Free energy of the spin-½ Ising antiferromagnet in a tilted field on the pyrochlore lattice at T = 3

The infinite pyrochlore lattice has sites A, B, C and D in each cell (x,y,z). The bonds are A–B, A–B(−1,0,0), A–C, A–C(0,−1,0), A–D, A–D(0,0,−1), B–C, B–C(1,−1,0), B–D, B–D(1,0,−1), C–D, C–D(0,1,−1) and their translates, where a bare letter means cell 0. Each site has Pauli matrices X, Y, Z, and H is the sum of ZᵢZⱼ over bonds and −2 Xᵢ − 2 Zᵢ over sites. Bound f = −T ln tr e^(−H/T) per site.

Bounds are rounded outwards (lower ones down, upper ones up). Gaps and their scale Δ come from the printed numbers, and Δ is rounded up.

Cover the lattice with copies of a tile of N sites. The product of their Gibbs states gives Nf ≤ −T ln tr e^(−H_tile/T) + ⟨cut bonds⟩ (Gibbs–Bogoliubov). For a lower bound, put bonds related by H's symmetries in one class, and divide each coupling in the tile by the share of its class that the tiles keep. H is then the mean of that tiling's symmetric images, and as f is concave in H, Nf is at least the scaled tile's free energy.

The tile 1 = A, 2 = B, 3 = C, 4 = D has these levels.
−9.935, −6.283 (×3), −3.498, −2 (×2), −0.970 (×3), 1.534, 5.252 (×3), 6.316, 15.583
With them unrounded, the trace is e^(3.312) + 3e^(2.094) + e^(1.17) + 2e^(2/3) + 3e^(0.32) + … ≈ 64.282, and the cut bonds add 0.4870, so f ≤ −3.0007. Scaling 1–2, 1–3, 2–3, 1–4, 2–4, 3–4 by 2 makes the trace e^(3.445) + 3e^(2.403) + 2e^(4/3) + e^(0.80) + 3e^(0.59) + … ≈ 80.61, so f ≥ −3.2923.

These are the bounds from the most compact tiles found, with times that leave out that search.
N | bonds kept | f ≥ | f ≤ | time
4 | 6 of 12 | −3.2923 | −3.0007 | 0.03 s
8 | 13 of 24 | −3.3027 | −3.0203 | 0.1 s

Now order the sites by z, then y, then x, then letter. Give each a shield, a few earlier sites, and let h be its bonds to earlier sites plus its field. By strong subadditivity, f is at least the mean over sites of ⟨h⟩ − T[S(site and shield) − S(shield)]. Each term alone is at least −T ln λmax(R), where R is e^(−h/T) traced over the site.
A has the earlier neighbours B(−1,0,0), C(0,−1,0), D(0,0,−1), and R has eigenvalues 2.582 (×4), 3.627 (×3), 6.186. Its shield then grows by D(0,1,−1).
B has the earlier neighbours A, C(1,−1,0), D(1,0,−1), and R has eigenvalues 2.582 (×4), 3.627 (×3), 6.186. Its shield then grows by D(0,1,−1).
C has the earlier neighbours B, A, D(0,1,−1), and R has eigenvalues 2.582 (×4), 3.627 (×3), 6.186. Its shield then grows by D(0,2,−1).
D has the earlier neighbours C, B, A, and R has eigenvalues 2.582 (×4), 3.627 (×3), 6.186. Its shield then grows by D(−1,0,0).
So −(3/4) ln(6.186 × 6.186 × 6.186 × 6.186) gives f ≥ −5.47. The Markov entropy decomposition instead minimizes that mean over density matrices that agree wherever their images under H's symmetries overlap, with shields grown to k sites. Its gap to the best tiling's f ≤ −3.0203 is given relative to Δ = 1.09, the most that the best lower bound lets f lie below −T ln 2.
k | unknown averages | f ≥ | gap/Δ | time
3 | 73 | −3.1838 | 15% | 0.4 s
4 | 1090 | −3.1673 | 13% | 13 s

These are some uncertified averages in the density matrices that attain those bounds, with a dash where none of them holds the sites.
average | k = 3 | k = 4
⟨ZZ⟩ on A, B | −0.114 | −0.110
⟨X⟩ on A | 0.523 | 0.526
⟨Z⟩ on A | 0.190 | 0.191
⟨ZZ⟩ on A, D(0,1,−1) | 0.344 | 0.107
⟨ZZ⟩ on B(−1,0,0), D(0,1,−1) | – | −0.070
⟨ZZ⟩ on C(0,−1,0), D(0,1,−1) | – | −0.091
⟨ZZ⟩ on D(0,0,−1), D(0,1,−1) | – | 0.064
⟨ZZ⟩ on B, D(0,2,−1) | – | 0.354
⟨ZZ⟩ on A, D(0,2,−1) | – | 0.330

With translations as the only lattice symmetry, k = 3 gives −3.1962. For comparison, the high-temperature series −T ln 2 − (11/2)T⁻¹ + 14T⁻² − (623/12)T⁻³ is no bound. It is set beside the bounds on f here.
T | k = 3 ≥ | tiles ≤ | series
12 | −8.718 | −8.649 | −8.709
6 | −4.851 | −4.735 | −4.927
3 | −3.184 | −3.020 | −4.280
3/2 | −2.618 | −2.434 | −13.867
3/4 | −2.512 | −2.321 | −106.026